The band edge of a layered potential

(a) A particle on the line has H = −d²/dx² + V (ħ²/2m = 1). V is periodic, and each period has layers of widths w = (1/2, 1/4, 1/4, 1/2, 1/2) and heights h = (0, 2, 8, 6, 1). Enclose the bottom E₀ of the spectrum.
(b) As in (a), with h = (0, 6, 8, 6, 1).
(c) As in (a), with h = (0, 10, 8, 6, 1).

Bounds are rounded outwards (lower ones down, upper ones up), the free gap is rounded down, and the rank-one test's sum is rounded up. Percentages come from the rounded numbers as printed.

(a) The bottom belongs to a periodic function, and H ≥ V + W′ − W² for any W. The mean of V is μ = (1/2 + 2 + 3 + 1/2)/2 = 3, an upper bound. With W′ = μ − V, W passes the interfaces at 0, 3/2, 7/4, 1/2, −1, 0 plus a constant, so centring it gives E₀ ≥ 3 − (11/8)² = 71/64 > 1.109.

On one period −d²/dx² ≥ Δ(1 − |1⟩⟨1|), with Δ ≤ 4π²/(Σw)², the free gap, and |1⟩ the normalized constant. By Cauchy–Schwarz, H ≥ E if E < Δ and Σw/(h + Δ − E) ≤ Σw/Δ. Here π² > 19/2 = Δ, and E = 67/30 passes the rank-one test: 15/218 + 15/556 + 15/916 + 15/398 + 15/248 ≤ 0.21034 ≤ 4/19. So E₀ ≥ 67/30 > 2.233.

For an upper bound let g be periodic with mean zero and g″ = V − μ, so that ∫Vg = −∫g′². At depth t in each layer, the first-order correction is
  g = 43/128 + 11t/32 − 3t²/2: ∫g′² = 361/2048, ∫g² = 22697/491520
  g = 17/128 − 37t/32 − t²/2: ∫g′² = 5059/12288, ∫g² = 741/327680
  g = −3/16 − 45t/32 + 5t²/2: ∫g′² = 2275/12288, ∫g² = 1641/65536
  g = −49/128 − 5t/32 + 3t²/2: ∫g′² = 553/2048, ∫g² = 23657/491520
  g = −11/128 + 43t/32 − t²: ∫g′² = 2443/6144, ∫g² = 3519/163840
In all ∫g′² = 2213/1536, ∫g² = 7033/49152 and ∫(V − μ)g² = 879/10240. So 1 + (4/5)g gives E₀ ≤ 3 + (−2213/1600 + 879/16000)/(2 + 7033/76800) < 2.365.

So 2.233 ≤ E₀ ≤ 2.365, a gap of 20% of the depth below V's mean (0.644). Numerically (uncertified) E₀ ≈ 2.3556. On the same scale the lower bounds 1.109 and 2.233 miss it by 194% and 19%, and the upper bounds 3.000 and 2.365 by 100% and 1.5%.

(b) The mean of V is μ = (3/2 + 2 + 3 + 1/2)/2 = 7/2, an upper bound. With W′ = μ − V, W passes the interfaces at 0, 7/4, 9/8, 0, −5/4, 0 plus a constant, so centring it gives E₀ ≥ 7/2 − (3/2)² = 5/4 = 1.25.

Here π² > 19/2 = Δ, and E = 31/12 passes the rank-one test: 6/83 + 3/155 + 3/179 + 6/155 + 6/95 ≤ 0.21028 ≤ 4/19. So E₀ ≥ 31/12 > 2.583.

At depth t in each layer, the first-order correction is
  g = 49/128 + 5t/32 − 7t²/4: ∫g′² = 2371/6144, ∫g² = 7211/163840
  g = 3/128 − 51t/32 + 5t²/4: ∫g′² = 5143/12288, ∫g² = 127/16384
  g = −19/64 − 31t/32 + 9t²/4: ∫g′² = 277/4096, ∫g² = 17041/491520
  g = −51/128 + 5t/32 + 5t²/4: ∫g′² = 2275/6144, ∫g² = 3853/98304
  g = −1/128 + 45t/32 − 5t²/4: ∫g′² = 2275/6144, ∫g² = 3473/98304
In all ∫g′² = 2477/1536, ∫g² = 39557/245760 and ∫(V − μ)g² = 3811/122880. So 1 + g gives E₀ ≤ 7/2 + (−2477/1536 + 3811/122880)/(2 + 39557/245760) < 2.769.

So 2.583 ≤ E₀ ≤ 2.769, a gap of 25% of the depth below V's mean (0.742). Numerically (uncertified) E₀ ≈ 2.7579. On the same scale the lower bounds 1.250 and 2.583 miss it by 203% and 24%, and the upper bounds 3.500 and 2.769 by 100% and 1.5%.

(c) The mean of V is μ = (5/2 + 2 + 3 + 1/2)/2 = 4, an upper bound. With W′ = μ − V, W passes the interfaces at 0, 2, 1/2, −1/2, −3/2, 0 plus a constant, so centring it gives E₀ ≥ 4 − (7/4)² = 15/16 > 0.937.

Here π² > 19/2 = Δ, and E = 11/4 passes the rank-one test: 2/27 + 1/67 + 1/59 + 2/51 + 2/31 ≤ 0.20969 ≤ 4/19. So E₀ ≥ 11/4 = 2.75.

At depth t in each layer, the first-order correction is
  g = 55/128 − t/32 − 2t²: ∫g′² = 4291/6144, ∫g² = 21793/491520
  g = −11/128 − 65t/32 + 3t²: ∫g′² = 1873/4096, ∫g² = 21053/983040
  g = −13/32 − 17t/32 + 2t²: ∫g′² = 259/12288, ∫g² = 45673/983040
  g = −53/128 + 15t/32 + t²: ∫g′² = 3139/6144, ∫g² = 16097/491520
  g = 9/128 + 47t/32 − 3t²/2: ∫g′² = 721/2048, ∫g² = 26837/491520
In all ∫g′² = 3133/1536, ∫g² = 9809/49152 and ∫(V − μ)g² = 2377/61440. So 1 + g gives E₀ ≤ 4 + (−3133/1536 + 2377/61440)/(2 + 9809/49152) < 3.091.

So 2.750 ≤ E₀ ≤ 3.091, a gap of 37% of the depth below V's mean (0.929). Numerically (uncertified) E₀ ≈ 3.0711. On the same scale the lower bounds 0.937 and 2.750 miss it by 230% and 35%, and the upper bounds 4.000 and 3.091 by 100% and 2.1%.